Shooting with a truncated series for a quadratic-plus-quartic potential in two dimensions

(a) A particle in two dimensions has H = −∇² + V with V = r⁴/5 + 4r² (ħ²/2m = 1). E₀ is its lowest energy. Enclose E₀ with a few terms of a Taylor series.
(b) E₀ is its lowest energy with angular momentum ℓ = 1. The rest is as in (a).
(c) E₀ is its lowest energy with angular momentum ℓ = 2. The rest is as in (a).

Bounds are rounded outwards (lower ones down, upper ones up). Gaps and percentages come from the rounded numbers as printed.

(a) The ground state has no node, so work among radial states. Here ∇²ψ = ψ″ + ψ′/r, with weight r.

Solve (H − E)Pφ = 0 by a series P = Σcₙrⁿ with c₀ = 1, and cut it off, leaving (H − E)Pφ = Rφ. If P > 0 and R ≥ 0, Barta's inequality gives E₀ ≥ E. If R ≤ 0 up to a first zero of P, then Pφ cut off there is a trial state, and E₀ ≤ E.

With E = 4 and φ = e^(−3r²/4), n²cₙ = (3n − 7)cₙ₋₂ + (7/4)cₙ₋₄ + (1/5)cₙ₋₆. So c₂ = (−1)/4 = −1/4 and c₄ = (−5/4 + 7/4)/16 = 1/32. Stopping there,
  P = r⁴/32 − r²/4 + 1 = (1/32)(r² − 4)² + 1/2 > 0
  R = r⁸/160 + 3r⁶/640 + 17r⁴/160 ≥ 0
so E₀ ≥ 4.

With E = 21/5 and φ = e^(−3r²/4), n²cₙ = (3n − 36/5)cₙ₋₂ + (7/4)cₙ₋₄ + (1/5)cₙ₋₆. So c₂ = (−6/5)/4 = −3/10 and c₄ = (−36/25 + 7/4)/16 = 31/1600. Stopping there,
  P(3) = 1 − 27/10 + 2511/1600 < 0
  −R = −31r⁸/8000 + 167r⁶/6400 + 463r⁴/4000 = r⁴(9 − r²)(31r²/8000 + 281/32000) + 47r⁴/1280 ≥ 0 up to r = 3
so E₀ ≤ 21/5 = 4.2.

So 4.000 ≤ E₀ ≤ 4.200, a gap of 4.9% of the zero-point energy. Numerically (uncertified) E₀ ≈ 4.0950. On the same scale the lower bound misses it by 2.3%, and the upper by 2.6%.

(b) Writing ψ = re^(iθ)f(r) makes f a radial function in 4 dimensions, with ∇²f = f″ + 3f′/r and weight r³.

With E = 41/5 and φ = e^(−3r²/4), n(n + 2)cₙ = (3n − 41/5)cₙ₋₂ + (7/4)cₙ₋₄ + (1/5)cₙ₋₆. So c₂ = (−11/5)/8 = −11/40 and c₄ = (−209/200 + 7/4)/24 = 47/1600. Stopping there,
  P = 47r⁴/1600 − 11r²/40 + 1 = (47/1600)(r² − 220/47)² + 67/188 > 0
  R = 47r⁸/8000 − 23r⁶/6400 + 53r⁴/8000 = (47/8000)r⁴(r² − 1)² + 261r⁶/32000 + 3r⁴/4000 ≥ 0
so E₀ ≥ 41/5 = 8.2.

With E = 25/3 and φ = e^(−r²), n(n + 2)cₙ = (4n − 25/3)cₙ₋₂ + (1/5)cₙ₋₆. So c₂ = (−1/3)/8 = −1/24 and c₄ = (−23/72)/24 = −23/1728. Stopping there,
  P(3) = 1 − 3/8 − 69/64 < 0
  −R = 23r⁸/8640 + r⁶/120 + 221r⁴/25920 ≥ 0 up to r = 3
so E₀ ≤ 25/3 < 8.334.

So 8.200 ≤ E₀ ≤ 8.334, a gap of 1.6% of the height above the bottom of the well. Numerically (uncertified) E₀ ≈ 8.2791. On the same scale the lower bound misses it by 0.96%, and the upper by 0.66%.

(c) Writing ψ = r²e^(2iθ)f(r) makes f a radial function in 6 dimensions, with ∇²f = f″ + 5f′/r and weight r⁵.

With E = 62/5 and φ = e^(−5r²/4), n(n + 4)cₙ = (5n − 37/5)cₙ₋₂ − (9/4)cₙ₋₄ + (1/5)cₙ₋₆. So c₂ = (13/5)/12 = 13/60 and c₄ = (273/100 − 9/4)/32 = 3/200. Stopping there,
  P = 3r⁴/200 + 13r²/60 + 1 > 0
  R = 3r⁸/1000 + 23r⁶/2400 + 103r⁴/2000 ≥ 0
so E₀ ≥ 62/5 = 12.4.

With E = 127/10 and φ = e^(−r²), n(n + 4)cₙ = (4n − 87/10)cₙ₋₂ + (1/5)cₙ₋₆. So c₂ = (−7/10)/12 = −7/120 and c₄ = (−511/1200)/32 = −511/38400. Stopping there,
  P(3) = 1 − 21/40 − 13797/12800 < 0
  −R = 511r⁸/192000 + 7r⁶/600 + 461r⁴/128000 ≥ 0 up to r = 3
so E₀ ≤ 127/10 = 12.7.

So 12.40 ≤ E₀ ≤ 12.70, a gap of 2.4% of the height above the bottom of the well. Numerically (uncertified) E₀ ≈ 12.547. On the same scale the lower bound misses it by 1.2%, and the upper by 1.2%.